34 + 8 unequal charges on the sphere S⁵ with the Gaussian core exp(−3r²)

42 classical particles lie on the unit sphere in ℝ⁶: 34 of kind A with charge q = 1 and 8 of kind B with charge q = 2. A pair at chord distance r has the energy qq′ times exp(−3r²). Enclose the lowest total energy E₀.

Bounds are rounded outwards (lower ones down, upper ones up). Unless stated otherwise, gaps come from the printed bounds, and shares of the gap are rounded so that they add up.

With t = x·y = 1 − r²/2, two unit charges have f(t) = exp(6t − 6). The zonal polynomials of S⁵ are P₁ = t, P₂ = (6t² − 1)/5, P₃ = (8t³ − 3t)/5, P₄ = (80t⁴ − 48t² + 3)/35, … By the addition theorem, Σ_ij z_i z_j P_k(t_ij) ≥ 0 for any weights z.

First take z = q. Then any h = Σ c_k P_k ≤ f with c₁, c₂, … ≥ 0 gives E₀ ≥ [2500c₀ − 66h(1)]/2, as Σq = 50 and Σq² = 66. That is the Delsarte–Yudin problem for M = 1250/33 ≈ 37.879 equal particles. If their low multipoles vanished, a particle's partners would have Σ t^j = M⟨t^j⟩ − 1, with the uniform average ⟨t^j⟩, that is −1, 5.3131, −1, 1.3674, −1, … The best h of degree m touches f at the nodes t of their Gauss or Radau rule, with weights w, and proves 33 Σ w f. The table uses the unrounded t and w.
m | t (w) | f(t) | lower bound
1 | −0.027 (36.88) | 0.002107 | 2.56
2 | −1 (4.85), 0.120 (32.03) | 6.144×10⁻⁶, 0.005099 | 5.39
3 | −0.463 (15.84), 0.301 (21.04) | 0.0001537, 0.01513 | 10.58
4 | −1 (0.79), −0.374 (17.32), 0.334 (18.77) | 6.144×10⁻⁶, 0.0002628, 0.01841 | 11.552

A single h touches f at the same t for all pairs, whatever their charges. Instead give pairs of the kinds a and b their own h_ab = c_ab + Σ G_k[a, b] P_k ≤ f. If the matrices G_k are positive semidefinite, each multipole term T_k = ½ Σ_ij q_i q_j G_k[a_i, a_j] P_k(t_ij) is nonnegative, and E is a constant plus Σ_pairs qq′(f − h_ab) + Σ T_k. A certificate of degree 4, checked in interval arithmetic, is
h_AA = 0.017709 + 0.06729 P₁ + 0.1038 P₂ + 0.09662 P₃ + 0.04239 P₄
h_AB = 0.015883 + 0.05667 P₁ + 0.08418 P₂ + 0.07041 P₃ + 0.0267 P₄
h_BB = 0.013947 + 0.04773 P₁ + 0.06827 P₂ + 0.05131 P₃ + 0.01682 P₄
The G_k pass an exact positivity test, with determinants 2.6×10⁻⁷, 1.5×10⁻⁷, 4.1×10⁻⁹, 1.1×10⁻⁷. The constant is qq′c_ab for each pair, less ½q² Σ_k G_k[a, a] for each particle:
E₀ ≥ 561 × 0.017709 + 544 × 0.015883 + 112 × 0.013947 − 17 × 0.3101 − 16 × 0.18413 = 11.919385.

Semidefinite programs give the best certificates. The middle columns are the dual optimum's nearest shell with at least 0.05 partners, as t (partners), and are uncertified.
degree | A around A | A around B | B around B | lower bound | seconds
1 | −0.016 (33) | −0.034 (34) | −0.052 (7) | 2.57 | 0.09
2 | 0.139 (28.89) | 0.109 (28.68) | 0.08 (6.71) | 5.42 | 0.1
4 | 0.391 (15) | 0.301 (18.8) | 0.228 (4.12) | 11.923 | 0.2
5 | 0.385 (16.49) | 0.316 (13.81) | 0.245 (7) | 11.991 | 0.3
9 | 0.385 (16.49) | 0.316 (13.81) | 0.245 (7) | 11.991 | 0.5
16 | 0.385 (16.49) | 0.316 (13.81) | 0.245 (7) | 11.991 | 0.8

The best of 800 numerical descents has its nearest pairs in these ranges (up to four in a row).
pairs | t (partners) | energy of all such pairs
A around A | 0.47 to 0.24 (15.76), 0.07 (0.71), −0.12 to −0.21 (2.88), −0.28 to −0.46 (12.82) | 7.070
A around B | 0.39 to 0.26 (14.5), −0.25 to −0.3 (5.5), −0.4 to −0.42 (10), −0.51 to −0.52 (3) | 4.248
B around B | 0.24 to 0.2 (6), 0.05 (0.5), −0.75 (0.5) | 0.968
So 11.991 ≤ E₀ ≤ 12.286. Relative to the upper bound, the gap is 6.0% with a single h of degree 4, and with matrices 79% at degree 1, 56% at 2, 3.0% at 4, 2.4% at 5, 2.4% at 9 and 2.4% at 16.

From unrounded values, the last gap comes from f − h on AA pairs (31%), f − h on AB pairs (26%), T₄ (13%), T₅ (12%) and other terms, each no larger (18% in all). In the degree-16 certificate, the top eigenvectors of G₁, G₂, …, times the charges, weight a B 1.65, 1.54, 1.37, 1, 0.3 times as much as an A, against the charge ratio 2.